Temple and Lehmann bounds for a potential that changes its power in the p wave

In the continuum in three dimensions, H = −∇² + V(r) (ħ = 1, mass ½), with V(r) = 0.5r²/(1 + r). Bound the lowest level E with ℓ = 1, using N-term polynomials in r times r² e^(−0.8r) or in r² times r² e^(−0.125r²) as reduced radial functions. Errors are relative to the kinetic energy.

Bounds are rounded outwards (lower ones down, upper ones up), and Temple's parameter ρ is rounded down. Errors and the gap come from the printed numbers.

Temple's bound, E ≥ ⟨H⟩ − σ²/(ρ − ⟨H⟩) with σ² = ⟨H²⟩ − ⟨H⟩², follows from (H − E)(H − ρ) ≥ 0. It needs a ρ above ⟨H⟩ and no higher than the rest of this sector's spectrum. Interval arithmetic shows V + 2/r² ≥ 4.6927 + 0.039744/sinh²(0.15r) − 4.3416 sech²(0.15r). That Pöschl–Teller potential, a constant plus α²s(s − 1)/sinh²(αr) − α²b(b + 1) sech²(αr) with α = 0.15, s = 1.92 and b = 13.4, adds −α²(b − s − 2n)² to that constant for n nodes. It therefore has its second level at 4.6927 − (0.15·9.48)² ≈ 2.6706, so take ρ = 2.67. For reference, node counting gives 1.75607741 < E < 1.75607742, with a kinetic energy near 0.674. The tables give the N-term Ritz upper bound, that state's variance and Temple bound, and Lehmann's lower bound. Brackets give errors from the middle of the node count's interval.

For u = r² e^(−0.8r), Hu/u = 3.2/r − 0.64 + 0.5r²/(1 + r). ⟨1/r⟩ = 2/5 = 0.4 and ⟨r²/(1 + r)⟩ ≈ 2.39604, so ⟨H⟩ ≈ 1.83802. The square is 10.24/r² − 4.096/r + 0.4096 + 3.2r/(1 + r) − 0.64r²/(1 + r) + 0.25r⁴/(1 + r)², so ⟨H²⟩ ≈ 2.18453 − 1.63840 + 0.40960 + 2.33268 − 1.53346 + 1.86669 ≈ 3.62164 and σ² ≈ 0.24332. Temple subtracts 0.24332/0.83198 ≈ 0.2925.
With u normalized and ru added, the matrices of 1, H and H² are S ≈ [[1, 3.125], [3.125, 11.7188]], H ≈ [[1.83802, 5.86136], [5.86136, 24.4734]] and G ≈ [[3.62164, 11.377], [11.377, 55.1124]]. From the unrounded entries, Ritz's equation is λ² − 4.80217λ + 5.44108 ≈ 0. Lehmann's bound, the best Temple bound in the span, is the root below ρ of det(G − ρH − λ(H − ρS)), here λ² − 8.00516λ + 10.3704 ≈ 0.
N | Ritz | its σ² | its Temple bound | Lehmann
1 | 1.8381 (12%) | 0.243 | 1.545 (31%) | 1.545 (31%)
2 | 1.832 (11%) | 0.2945 | 1.480 (41%) | 1.625 (19%)
3 | 1.780 (3.5%) | 0.0652 | 1.706 (7.4%) | 1.741 (2.2%)
4 | 1.7591 (0.45%) | 0.0211 | 1.735 (3.1%) | 1.7475 (1.3%)
6 | 1.75735 (0.19%) | 0.00919 | 1.7472 (1.3%) | 1.7546 (0.22%)
8 | 1.756131 (0.0080%) | 0.00106 | 1.7549 (0.17%) | 1.75569 (0.057%)
At N = 8 (0.9 s), the Ritz state's innermost 1% of probability carries 80% of σ², and its outermost 1% carries 5%.

For u = r² e^(−0.125r²), Hu/u = 1.25 − 0.0625r² + 0.5r²/(1 + r). ⟨r²⟩ = 10 and ⟨r²/(1 + r)⟩ ≈ 2.27447166, so ⟨H⟩ ≈ 1.7622358. The square is 1.5625 − 0.15625r² + 0.00390625r⁴ + 1.25r²/(1 + r) − 0.0625r⁴/(1 + r) + 0.25r⁴/(1 + r)², so ⟨H²⟩ ≈ 1.562500 − 1.562500 + 0.546875 + 2.843090 − 1.773913 + 1.498882 ≈ 3.114934 and σ² ≈ 0.009459. Temple subtracts 0.009459/0.9078 ≈ 0.01042.
Adding r²u gives S ≈ [[1, 10], [10, 140]], H ≈ [[1.76224, 17.9413], [17.9413, 290.556]] and G ≈ [[3.11493, 32.5665], [32.5665, 631.947]]. From the unrounded entries, Ritz's equation is λ² − 4.461083λ + 4.753463 ≈ 0. Lehmann's is λ² − 4.970333λ + 5.638289 ≈ 0.
N | Ritz | its σ² | its Temple bound | Lehmann
1 | 1.7623 (0.92%) | 0.00946 | 1.7518 (0.63%) | 1.7518 (0.63%)
2 | 1.75953 (0.51%) | 0.00704 | 1.7517 (0.65%) | 1.7518 (0.63%)
3 | 1.75652 (0.066%) | 0.00146 | 1.7549 (0.17%) | 1.75539 (0.10%)
4 | 1.756225 (0.022%) | 0.000627 | 1.75553 (0.081%) | 1.75558 (0.074%)
6 | 1.756095 (0.0026%) | 0.000113 | 1.75597 (0.016%) | 1.75597 (0.016%)
8 | 1.7560810 (0.00053%) | 0.0000311 | 1.756046 (0.0047%) | 1.756047 (0.0045%)
At N = 8 (1 s), the Ritz state's innermost 1% of probability carries 39% of σ², and its outermost 1% carries 14%. The node count's ρ = 2.69 would take Lehmann's bound to 1.756052 (0.0038%).

With ρ = 2.67, the tables give at best 1.756047 ≤ E ≤ 1.7560810, a gap of 0.0050%.